A quantum dot of 15 unit cubes in three layers

Layer 1:
· · · · ·
· · · · ·
· A B · ·
· C · · ·

Layer 2:
· · · · ·
· · · · D
· E F G H
I J K · ·

Layer 3:
· · L · ·
· · M · ·
· · N · ·
· O · · ·

Layers are stacked along z, with x to the right and y up the page. Bound the lowest eigenvalue λ of the continuum −∇² in the union of A to O, with ψ = 0 on its surface. Is the seven-point finite-difference eigenvalue a bound here?

Bounds are rounded outwards (lower ones down, upper ones up). Gaps come from the printed bounds.

Enlarging the dot lowers λ, so the enclosing 5×4×3 box gives λ ≥ π²(1/25 + 1/16 + 1/9) ≥ 2.108. The ball of the same volume 15, with a radius just under 1.5300, lies lower too (Faber–Krahn), so λ ≥ π²/1.5300² ≥ 4.216. Along a wall-to-wall chord of length ℓ, the kinetic energy is at least π²/ℓ² per unit probability. Summed over the axis-parallel chords through a point, 1/ℓ² is 1/16 + 1/9 + 1/4 = 61/144 in F; 1/9 + 1/9 + 1/4 = 17/36 in J; 1/16 + 1/4 + 1/4 = 9/16 in E; 1/4 + 1/4 + 1/4 = 3/4 in A; 1/9 + 1/9 + 1 = 11/9 in N; 1/16 + 1/4 + 1 = 21/16 in H; and no less in B, C, D, G, I, K, L, M and O. So λ ≥ 61π²/144 ≥ 4.180.

A plane section, which costs at least its own lowest level (certified separately), can replace two of the chords. Each cube then pays for its section and for the chord normal to it.

normal | sections and their lower bounds | a cheapest cube | λ ≥
x | ACEJO 4.69; BFKLMN 7.66; DH 12.33; G, I 19.73 | E: 4.69 + π²/16 | 5.30
y | ABEFGHN 4.30; CIJKO 6.55; D, L, M 19.73 | N: 4.30 + π²/9 | 5.39
z | DEFGHIJK 4.48; ABC 9.58; LMN 10.96; O 19.73 | F: 4.48 + π²/9 | 5.57

The inscribed 2×1×2 box ABEF gives λ ≤ 3π²/2 ≤ 14.81. A better trial state mixes the normalized ground states of four boxes, each extended by zero: u₁ on ABEF (2×1×2, level 14.81), u₂ on ACEJ (1×2×2, level 14.81), u₃ on EFJK (2×2×1, level 14.81) and u₄ on BFN (1×1×3, level 20.84). Where they overlap, (∫uᵢuⱼ, ∫∇uᵢ·∇uⱼ) is (0.360, 2.67) for u₁u₂, u₁u₃ and u₂u₃; (0.486, 6.54) for u₁u₄; (0.258, 1.56) for u₃u₄. These are rounded to the safe side, and ψ = 10u₁ + 10u₂ + 10u₃ + u₄ has ∫ψ² ≥ 531.88 and ∫|∇ψ|² ≤ 6227.84, so λ ≤ 11.71.

Hersch's method gives each shared face its own number p, and adds p∫ψ² over that face to the energy on one side and −p∫ψ² on the other, which changes nothing in total. Each cube then separates into intervals with these Robin coefficients at their ends (∞ at walls), and λ is at least the lowest cube's level. The table gives each interval's two coefficients and its ground state, with rounded constants and coordinates measured within the cube, and adds up the exact levels, each rounded down.

cube | x ends: ground state | y | z | level ≥
A | (∞, 1): sin(2.03x) | (0.9, ∞): sin(1.99(1−y)) | (∞, −0.8): sin(0.759z) | 4.11 + 3.97 + 0.57 = 8.65
B | (−1, ∞): (1−x) | (∞, ∞): sin(πy) | (∞, −1.4): sinh(1.14z) | 9.86 − 1.31 = 8.55
C | (∞, ∞): sin(πx) | (∞, −0.9): sin(0.542y) | (∞, −1.4): sinh(1.14z) | 9.86 + 0.29 − 1.31 = 8.84
D | (∞, ∞): sin(πx) | (−3.3, ∞): sinh(3.29(1−y)) | (∞, ∞): sin(πz) | 9.86 − 10.83 + 9.86 = 8.89
E | (∞, 0.2): sin(1.69x) | (−0.2, ∞): sin(1.43(1−y)) | (0.8, ∞): sin(1.96(1−z)) | 2.85 + 2.05 + 3.83 = 8.73
F | (−0.2, 3.3): sin(1.07(1−x) + 0.31) | (1.4, ∞): sin(2.15(1−y)) | (1.4, 2.7): sin(1.70(1−z) + 0.56) | 1.14 + 4.61 + 2.88 = 8.63
G | (−3.3, 2.7): cosh(3.30(1−x) + 1.2) | (∞, ∞): sin(πy) | (∞, ∞): sin(πz) | −10.90 + 9.86 + 9.86 = 8.82
H | (−2.7, ∞): sinh(2.67(1−x)) | (∞, 3.3): sin(2.49y) | (∞, ∞): sin(πz) | −7.16 + 6.22 + 9.86 = 8.92
I | (∞, −3.3): sinh(3.29x) | (∞, ∞): sin(πy) | (∞, ∞): sin(πz) | −10.83 + 9.86 + 9.86 = 8.89
J | (3.3, 1): sin(1.65x + 0.46) | (∞, 0.2): sin(1.69y) | (1.4, 3.3): sin(1.76(1−z) + 0.49) | 2.72 + 2.85 + 3.08 = 8.65
K | (−1, ∞): (1−x) | (∞, −1.4): sinh(1.14y) | (∞, ∞): sin(πz) | −1.31 + 9.86 = 8.55
L | (∞, ∞): sin(πx) | (−3.3, ∞): sinh(3.29(1−y)) | (∞, ∞): sin(πz) | 9.86 − 10.83 + 9.86 = 8.89
M | (∞, ∞): sin(πx) | (−3.3, 3.3): exp(−3.3y) | (∞, ∞): sin(πz) | 9.86 − 10.89 + 9.86 = 8.83
N | (∞, ∞): sin(πx) | (∞, 3.3): sin(2.49y) | (−2.7, ∞): sinh(2.67(1−z)) | 9.86 + 6.22 − 7.16 = 8.92
O | (∞, ∞): sin(πx) | (∞, ∞): sin(πy) | (−3.3, ∞): sinh(3.29(1−z)) | 9.86 + 9.86 − 10.83 = 8.89

Hence λ ≥ 8.55, set by B and K, which beats the planes' 5.57. Subdividing tightens this. Each row below uses the optimal p on its grid for the lower bound, and Rayleigh–Ritz with piecewise triquadratic functions for the upper one. Graded parts grow as 1:3:5 from both ends.

parts per side | numbers p | functions | lower | upper | gap/upper | time
1 | 17 | 35 | 8.68 | 10.25 | 15% | 10 ms
2 equal | 248 | 567 | 8.99 | 9.99 | 10% | 50 ms
4 equal | 2432 | 5999 | 9.38 | 9.88 | 5.1% | 0.6 s
4 graded | 2432 | 5999 | 9.51 | 9.84 | 3.4% | 0.5 s
6 graded | 8712 | 22055 | 9.65 | 9.82 | 1.7% | 2.8 s

On a box, the seven-point Laplacian always underestimates λ. On this region it gives, in floating point:

spacing | inner points | eigenvalue | verdict
1/2 | 35 | 10.26 | too high
1/3 | 194 | 10.31 | too high
1/4 | 567 | 10.22 | too high
1/6 | 2315 | 10.09 | too high
1/8 | 5999 | 10.02 | too high

So it is not a lower bound here.